The Hartree–Fock weight in HSOH, from energy moments

HSOH is a chain H–S–O–H′ with dihedral angle τ (0° is cis), with z pointing from S to O and H in the yz plane on the +y side. It has S–H = 1.36 Å, S–O = 1.69 Å, O–H′ = 0.97 Å, ∠HSO = 99°, ∠H′OS = 107° and τ = 92°. Ĥ is the Coulomb Hamiltonian of 10 electrons (16 more are frozen) in 8 orbitals: 9a² 10a² 11a² 12a² 13a² of Hartree–Fock (RHF) in cc-pVDZ, and the 3 virtual combinations closest to the STO-3G space. Its rounded integrals define a finite-basis problem, not the continuum one. Energies are in mEh, with totals counted from E(RHF) = −473.520 Eh. The Fock levels are 9a −687 (60% on O), 10a −608 (53% on O), 11a −555 (72% on O), 12a −460 (43% on O), 13a −373 (91% on S), 14a 301 (63% on S), 15a 399 and 16a 556 (60% on H′). Percentages are uncertified weights of orbitals on atoms and, below, of vectors in excitations i → a of the RHF determinant (only the largest are listed).

ψ is the lowest of 1176 ¹A states (in C₁), with energy E₀. Bound w = |⟨Φ|ψ⟩|², for the RHF determinant Φ, from its Lanczos coefficients a_k (diagonal) and b_k, which encode its energy moments, and a sharp floor under the second level. Bounds are rounded outwards. Widths are taken from the printed bounds; other table entries, intermediate steps and diagnostics use unrounded values.

As exceptions, (V/D)², the share of the variance and the share of the slack come from the printed numbers.

The second ¹A level (94% 13a → 14a), rounded down, is β = 254. A verified Cholesky factorization of Ĥ − β plus a rank-one term proves that only ψ lies below it (this step needs the whole matrix, and is not timed below). So w is Φ's whole weight below 254. These are the heaviest excitations in ψ, each with the norm V and mean energy D of its part of ĤΦ, and the first-order weight (V/D)² (all uncertified):
excitation | coupling V | energy D | (V/D)² | weight in ψ
9a² → 16a² | 120 | 1807 | 0.0044 | 0.0042
11a² → 14a² | 72 | 1048 | 0.0047 | 0.0039
10a 12a → 15a² | 68 | 1590 | 0.0018 | 0.0031
12a² → 15a² | 59 | 1304 | 0.0020 | 0.0028
11a 12a → 14a² | 37 | 936 | 0.0016 | 0.0015

Their V² make up 46% of the variance, b₁² = 251.95². With a₁ = 0, Cantelli's inequality gives w ≥ 254²/(254² + 251.95²) ≈ 0.504. Next, a₂ = 1481.29, so the Ritz values are 740.645 ∓ √(740.645² + 251.95²) = −41.68 and 1522.97. As E₀ is below the first, averaging (Ĥ − 1522.97)² in Φ gives w ≤ (251.95² + 1522.97²)/1564.65² ≈ 0.974 (Gauss). For the other side, the pivots of the Lanczos matrix minus β start from d₁ = −254, with d₂ = 1481.29 − 254 + 251.95²/254 = 1477.2. Closing the chain with a* = β + b₂²/d₂ = 254 + 472.05²/1477.2 = 404.8 makes β an eigenvalue, with the levels −59.8, 254 and 1691.9 (Gauss–Radau) and the lowest eigenvector (1, −0.2374, 0.2411). No spectrum with these moments has less weight below β (Chebyshev–Markov–Stieltjes), so w ≥ 1/(1 + 0.2374² + 0.2411²) ≈ 0.897.

Repeating this for 9 steps (13 ms to find a_k and b_k), the lowest levels also enclose E₀ (Lehmann, Ritz). The last column uses the uncertified w = 0.96472:
k | a_k | b_k | d_k | a* | E₀ ≥ | E₀ ≤ | w ≥ | w ≤ | width/(1 − w)
1 | 0 | 252 | −254 | 4 | −250.0 | 0 | 0.504 | 1 | 14
2 | 1481 | 472 | 1477 | 405 | −59.9 | −41.6 | 0.897 | 0.974 | 2.2
3 | 2082 | 981 | 1677 | 828 | −48.4 | −44.6 | 0.948 | 0.969 | 0.60
4 | 2686 | 1334 | 1858 | 1211 | −46.4 | −45.3 | 0.9594 | 0.9663 | 0.20
5 | 3650 | 1857 | 2439 | 1668 | −45.88 | −45.48 | 0.9627 | 0.9656 | 0.082
6 | 3604 | 1749 | 1936 | 1835 | −45.73 | −45.56 | 0.9638 | 0.9652 | 0.040
7 | 3312 | 1045 | 1477 | 993 | −45.665 | −45.615 | 0.96437 | 0.96486 | 0.014
8 | 2969 | 1448 | 1975 | 1315 | −45.642 | −45.625 | 0.96459 | 0.96478 | 0.0054
9 | 2999 | 1067 | 1683 | 931 | −45.6338 | −45.6293 | 0.964688 | 0.964743 | 0.0016

At k = 3, 80% of the slack is in the lower bound, whose spectrum puts 0.024 at 254. The true second level has 0.00018, and the heaviest excited levels have 0.0016 at 492 (70% 12a → 15a), 0.0020 at 1082 (7.3% 9a 13a → 15a 16a) and 0.0013 at 1088 (10% 10a 13a → 14a 16a), uncertified. Lowering β to 104 or 14 would leave w ≥ 0.906 or 0.697. Knowing E₀ = −45.63 would give Eckart's w ≥ 254/299.63 ≈ 0.847, and Gordon's w ≤ 1/(1 + (45.63/251.95)²) ≈ 0.969, and then [0.9557, 0.9658] at k = 2, [0.9627, 0.9651] at k = 3 and [0.96414, 0.96488] at k = 4.

Varying S–O, with new orbitals each time:
S–O | b₁ | a₂ | b₂ | β | w ≥ (Cantelli) | w at k = 2 | w later | heaviest excitation
1.50 Å | 234 | 1608 | 474 | 336 | 0.672 | [0.939, 0.981] | [0.9716, 0.9752] at k = 4 | 0.34% 12a² → 14a²
1.69 Å | 252 | 1481 | 472 | 254 | 0.504 | [0.897, 0.974] | [0.9627, 0.9656] at k = 5 | 0.42% 9a² → 16a²
2.00 Å | 272 | 1277 | 545 | 114 | 0.149 | [0.654, 0.961] | [0.9298, 0.9335] at k = 7 | 1.6% 12a² → 14a²
2.30 Å | 284 | 1135 | 617 | 10 | 0.001 | [0.185, 0.948] | [0.8751, 0.8775] at k = 10 | 7.8% 12a² → 14a²
2.70 Å | 296 | 1015 | 682 | −75 | none | [0, 0.932] | [0.7835, 0.7871] at k = 12 | 18% 13a² → 14a²

So w falls at each step from 1.50 Å to 2.70 Å.